Testing the correlations of five spins 1/2

Let Cᵢⱼ = 4⟨Sᵢ·Sⱼ⟩, with ħ = 1. Does any state have these values?
  (a) C₁₂ = −0.8, C₁₃ = 0, C₁₄ = −1.5, C₁₅ = −0.5, C₂₃ = −1.2, C₂₄ = −0.4, C₂₅ = −1.4, C₃₄ = −1.4, C₃₅ = −0.3, C₄₅ = −1
  (b) C₁₂ = −0.2, C₁₃ = −1.2, C₁₄ = −1.3, C₁₅ = −1.3, C₂₃ = −1.3, C₂₄ = −1.5, C₂₅ = −1.2, C₃₄ = 0, C₃₅ = −0.5, C₄₅ = −0.2
  (c) C₁₂ = −1.1, C₁₃ = −0.6, C₁₄ = −1.1, C₁₅ = −0.5, C₂₃ = −0.5, C₂₄ = −0.5, C₂₅ = −1.4, C₃₄ = −1.3, C₃₅ = −1, C₄₅ = −0.6

(a) Each lies in a pair's range, [−3, 1]. The total spin S of a group fixes Σ Sᵢ·Sⱼ over its pairs at [S(S+1) − Σ s(s+1)]/2, and two groups with largest spins a ≥ b have a scalar product of at least −b(a + 1). So sums of C have floors, which the tables test on each group of sites.

For three sites, the sum over all pairs is at least 4·(3/4 − 3·(3/4))/2, at S = 1/2. The sum from each site in turn to the rest, such as C₁₂ + C₁₃, is at least 4·(−1/2)·2.
sites | all pairs ≥ −3 | each site with the rest ≥ −4
1 2 3 | −2 | −0.8, −2, −1.2
1 2 4 | −2.7 | −2.3, −1.2, −1.9
1 2 5 | −2.7 | −1.3, −2.2, −1.9
1 3 4 | −2.9 | −1.5, −1.4, −2.9
1 3 5 | −0.8 | −0.5, −0.3, −0.8
1 4 5 | −3 | −2, −2.5, −1.5
2 3 4 | −3 | −1.6, −2.6, −1.8
2 3 5 | −2.9 | −2.6, −1.5, −1.7
2 4 5 | −2.8 | −1.8, −1.4, −2.4
3 4 5 | −2.7 | −1.7, −2.4, −1.3

For four sites, the sum over all pairs is at least 4·(0 − 4·(3/4))/2, at S = 0. The sum from each site in turn to the rest, such as C₁₂ + C₁₃ + C₁₄, is at least 4·(−1/2)·(5/2). The three ways of splitting them into two pairs give sums such as C₁₃ + C₁₄ + C₂₃ + C₂₄, of at least 4·(−1)·2.
sites | all pairs ≥ −6 | each site with the rest ≥ −5 | two against two ≥ −8
1 2 3 4 | −5.3 | −2.3, −2.4, −2.6, −3.3 | −3.1, −4.9, −2.6
1 2 3 5 | −4.2 | −1.3, −3.4, −1.5, −2.2 | −3.1, −2.8, −2.5
1 2 4 5 | −5.6 | −2.8, −2.6, −2.9, −2.9 | −3.8, −2.7, −4.7
1 3 4 5 | −4.7 | −2, −1.7, −3.9, −1.8 | −3.7, −2.9, −2.8
2 3 4 5 | −5.7 | −3, −2.9, −2.8, −2.7 | −3.5, −5, −2.9

For five sites, the sum over all pairs is at least 4·(3/4 − 5·(3/4))/2, at S = 1/2. The sum from each site in turn to the rest, such as C₁₂ + C₁₃ + C₁₄ + C₁₅, is at least 4·(−1/2)·3.
sites | all pairs ≥ −6 | each site with the rest ≥ −6
1 2 3 4 5 | −8.5 | −2.8, −3.8, −2.9, −4.3, −3.2

So no state has them: C₁₂ + C₁₃ + C₁₄ + C₁₅ + C₂₃ + C₂₄ + C₂₅ + C₃₄ + C₃₅ + C₄₅ = −0.8 − 1.5 − 0.5 − 1.2 − 0.4 − 1.4 − 1.4 − 0.3 − 1 = −8.5 is 42% beyond its floor.

(b) Each lies in a pair's range, [−3, 1].

sites | all pairs ≥ −3 | each site with the rest ≥ −4
1 2 3 | −2.7 | −1.4, −1.5, −2.5
1 2 4 | −3 | −1.5, −1.7, −2.8
1 2 5 | −2.7 | −1.5, −1.4, −2.5
1 3 4 | −2.5 | −2.5, −1.2, −1.3
1 3 5 | −3 | −2.5, −1.7, −1.8
1 4 5 | −2.8 | −2.6, −1.5, −1.5
2 3 4 | −2.8 | −2.8, −1.3, −1.5
2 3 5 | −3 | −2.5, −1.8, −1.7
2 4 5 | −2.9 | −2.7, −1.7, −1.4
3 4 5 | −0.7 | −0.5, −0.2, −0.7

sites | all pairs ≥ −6 | each site with the rest ≥ −5 | two against two ≥ −8
1 2 3 4 | −5.5 | −2.7, −3, −2.5, −2.8 | −5.3, −2.8, −2.9
1 2 3 5 | −5.7 | −2.7, −2.7, −3, −3 | −5, −3.3, −3.1
1 2 4 5 | −5.7 | −2.8, −2.9, −3, −2.7 | −5.3, −3.2, −2.9
1 3 4 5 | −4.5 | −3.8, −1.7, −1.5, −2 | −3.1, −2.7, −3.2
2 3 4 5 | −4.7 | −4, −1.8, −1.7, −1.9 | −3.2, −2.7, −3.5

sites | all pairs ≥ −6 | each site with the rest ≥ −6
1 2 3 4 5 | −8.7 | −4, −4.2, −3, −3, −3.2

So no state has them: C₁₂ + C₁₃ + C₁₄ + C₁₅ + C₂₃ + C₂₄ + C₂₅ + C₃₄ + C₃₅ + C₄₅ = −0.2 − 1.2 − 1.3 − 1.3 − 1.3 − 1.5 − 1.2 − 0.5 − 0.2 = −8.7 is 45% beyond its floor.

(c) Each lies in a pair's range, [−3, 1].

sites | all pairs ≥ −3 | each site with the rest ≥ −4
1 2 3 | −2.2 | −1.7, −1.6, −1.1
1 2 4 | −2.7 | −2.2, −1.6, −1.6
1 2 5 | −3 | −1.6, −2.5, −1.9
1 3 4 | −3 | −1.7, −1.9, −2.4
1 3 5 | −2.1 | −1.1, −1.6, −1.5
1 4 5 | −2.2 | −1.6, −1.7, −1.1
2 3 4 | −2.3 | −1, −1.8, −1.8
2 3 5 | −2.9 | −1.9, −1.5, −2.4
2 4 5 | −2.5 | −1.9, −1.1, −2
3 4 5 | −2.9 | −2.3, −1.9, −1.6

sites | all pairs ≥ −6 | each site with the rest ≥ −5 | two against two ≥ −8
1 2 3 4 | −5.1 | −2.8, −2.1, −2.4, −2.9 | −2.7, −4, −3.5
1 2 3 5 | −5.1 | −2.2, −3, −2.1, −2.9 | −3, −3.1, −4.1
1 2 4 5 | −5.2 | −2.7, −3, −2.2, −2.5 | −3.5, −2.7, −4.2
1 3 4 5 | −5.1 | −2.2, −2.9, −3, −2.1 | −3.9, −3, −3.3
2 3 4 5 | −5.3 | −2.4, −2.8, −2.4, −3 | −4.2, −3.8, −2.6

sites | all pairs ≥ −6 | each site with the rest ≥ −6
1 2 3 4 5 | −8.6 | −3.3, −3.5, −3.4, −3.5, −3.5

So no state has them: C₁₂ + C₁₃ + C₁₄ + C₁₅ + C₂₃ + C₂₄ + C₂₅ + C₃₄ + C₃₅ + C₄₅ = −1.1 − 0.6 − 1.1 − 0.5 − 0.5 − 0.5 − 1.4 − 1.3 − 1 − 0.6 = −8.6 is 43% beyond its floor.